Testing twelve moments of five fermion modes

The c are fermion operators, and n = c†c. Does any state have these means?
  (a) ⟨n₁⟩ = 0.2, ⟨n₂⟩ = 0.48, ⟨n₃⟩ = 0.1, ⟨n₄⟩ = 0.5, ⟨n₅⟩ = 0.72, ⟨n₁n₂⟩ = 0.08, ⟨n₁n₄⟩ = 0.02, ⟨n₃n₅⟩ = 0, ⟨c†₂c₄⟩ = 0.28, ⟨n₁c†₂c₄⟩ = −0.04, ⟨c†₁c†₂c₅c₃⟩ = 0, ⟨c†₁c†₄c₅c₃⟩ = −0.2
  (b) ⟨n₁⟩ = 0.88, ⟨n₂⟩ = 0.24, ⟨n₃⟩ = 0.72, ⟨n₄⟩ = 0.04, ⟨n₅⟩ = 0.12, ⟨n₁n₂⟩ = 0.16, ⟨n₁n₄⟩ = 0.04, ⟨n₃n₅⟩ = 0.04, ⟨c†₂c₄⟩ = 0.08, ⟨n₁c†₂c₄⟩ = 0.08, ⟨c†₁c†₂c₅c₃⟩ = −0.08, ⟨c†₁c†₄c₅c₃⟩ = −0.04
  (c) ⟨n₁⟩ = 0.36, ⟨n₂⟩ = 0.72, ⟨n₃⟩ = 0.38, ⟨n₄⟩ = 0.7, ⟨n₅⟩ = 0.14, ⟨n₁n₂⟩ = 0.26, ⟨n₁n₄⟩ = 0.36, ⟨n₃n₅⟩ = 0, ⟨c†₂c₄⟩ = 0.28, ⟨n₁c†₂c₄⟩ = 0.06, ⟨c†₁c†₂c₅c₃⟩ = 0, ⟨c†₁c†₄c₅c₃⟩ = −0.2
  (d) ⟨n₁⟩ = 0.4, ⟨n₂⟩ = 0.34, ⟨n₃⟩ = 0.86, ⟨n₄⟩ = 0.62, ⟨n₅⟩ = 0.78, ⟨n₁n₂⟩ = 0.06, ⟨n₁n₄⟩ = 0.04, ⟨n₃n₅⟩ = 0.66, ⟨c†₂c₄⟩ = −0.1, ⟨n₁c†₂c₄⟩ = −0.02, ⟨c†₁c†₂c₅c₃⟩ = −0.08, ⟨c†₁c†₄c₅c₃⟩ = −0.02

(a) For A = x₁·c†₁c†₂ + x₂·c†₁c†₄ + x₃·c†₃c†₅ with real x, every state has ⟨A†A⟩ = xᵀMx ≥ 0 (the Q condition). Here Mᵢⱼ is the real part of ⟨Oᵢ†Oⱼ⟩, for the operators O in A. The given means are real, so the adjoint of each operator has the same mean:
  M₁₁ = 1 − ⟨n₁⟩ − ⟨n₂⟩ + ⟨n₁n₂⟩; M₁₂ = −⟨c†₂c₄⟩ + ⟨n₁c†₂c₄⟩; M₁₃ = ⟨c†₁c†₂c₅c₃⟩
  M₂₂ = 1 − ⟨n₁⟩ − ⟨n₄⟩ + ⟨n₁n₄⟩; M₂₃ = ⟨c†₁c†₄c₅c₃⟩
  M₃₃ = 1 − ⟨n₃⟩ − ⟨n₅⟩ + ⟨n₃n₅⟩
With the given numbers, M = [[0.4, −0.32, 0], [−0.32, 0.32, −0.2], [0, −0.2, 0.18]]. No principal 2 × 2 minor is negative. Completing squares,
  50xᵀMx = (4/5)(5x₁ − 4x₂)² + (1/20)(8x₂ − 25x₃)² − (89/4)x₃².

The squared forms are independent, so a negative coefficient makes xᵀMx negative for some x, and no state has these means. For example, A = c†₁c†₂ + c†₁c†₄ + c†₃c†₅ demands 3 − 2⟨n₁⟩ − ⟨n₂⟩ − ⟨n₃⟩ − ⟨n₄⟩ − ⟨n₅⟩ − 2⟨c†₂c₄⟩ + ⟨n₁n₂⟩ + ⟨n₁n₄⟩ + ⟨n₃n₅⟩ + 2⟨n₁c†₂c₄⟩ + 2⟨c†₁c†₂c₅c₃⟩ + 2⟨c†₁c†₄c₅c₃⟩ ≥ 0, but 3 − 2·0.2 − 0.48 − 0.1 − 0.5 − 0.72 − 2·0.28 + 0.08 + 0.02 + 2·(−0.04) + 2·(−0.2) = −0.14.

(b) With the given numbers, M = [[0.04, 0, −0.08], [0, 0.12, −0.04], [−0.08, −0.04, 0.2]]. Completing squares,
  25xᵀMx = (x₁ − 2x₃)² + (−x₂ + x₃)² + 2x₂².

No square has a negative coefficient, which proves nothing by itself. But the means are those of 2|11000⟩ + 4|10100⟩ + |10010⟩ + |10001⟩ − |01100⟩ + |01001⟩ − |00101⟩ (created in the order of the modes), of squared norm 25.

(c) With the given numbers, M = [[0.18, −0.22, 0], [−0.22, 0.3, −0.2], [0, −0.2, 0.48]]. Completing squares,
  50xᵀMx = (1/9)(9x₁ − 11x₂)² + (2/63)(7x₂ − 45x₃)² − (282/7)x₃².

No state has these means: A = 2c†₁c†₂ + 2c†₁c†₄ + c†₃c†₅ demands 9 − 8⟨n₁⟩ − 4⟨n₂⟩ − ⟨n₃⟩ − 4⟨n₄⟩ − ⟨n₅⟩ − 8⟨c†₂c₄⟩ + 4⟨n₁n₂⟩ + 4⟨n₁n₄⟩ + ⟨n₃n₅⟩ + 8⟨n₁c†₂c₄⟩ + 4⟨c†₁c†₂c₅c₃⟩ + 4⟨c†₁c†₄c₅c₃⟩ ≥ 0, but 9 − 8·0.36 − 4·0.72 − 0.38 − 4·0.7 − 0.14 − 8·0.28 + 4·0.26 + 4·0.36 + 8·0.06 + 4·(−0.2) = −0.16.

(d) With the given numbers, M = [[0.32, 0.08, −0.08], [0.08, 0.02, −0.02], [−0.08, −0.02, 0.02]]. Completing squares,
  50xᵀMx = (4x₁ + x₂ − x₃)².

The means pass, and are those of |11100⟩ + |11010⟩ − |11001⟩ + 4|10101⟩ + |10011⟩ + 3|01110⟩ + |01101⟩ + 2|01011⟩ + 4|00111⟩, of squared norm 50.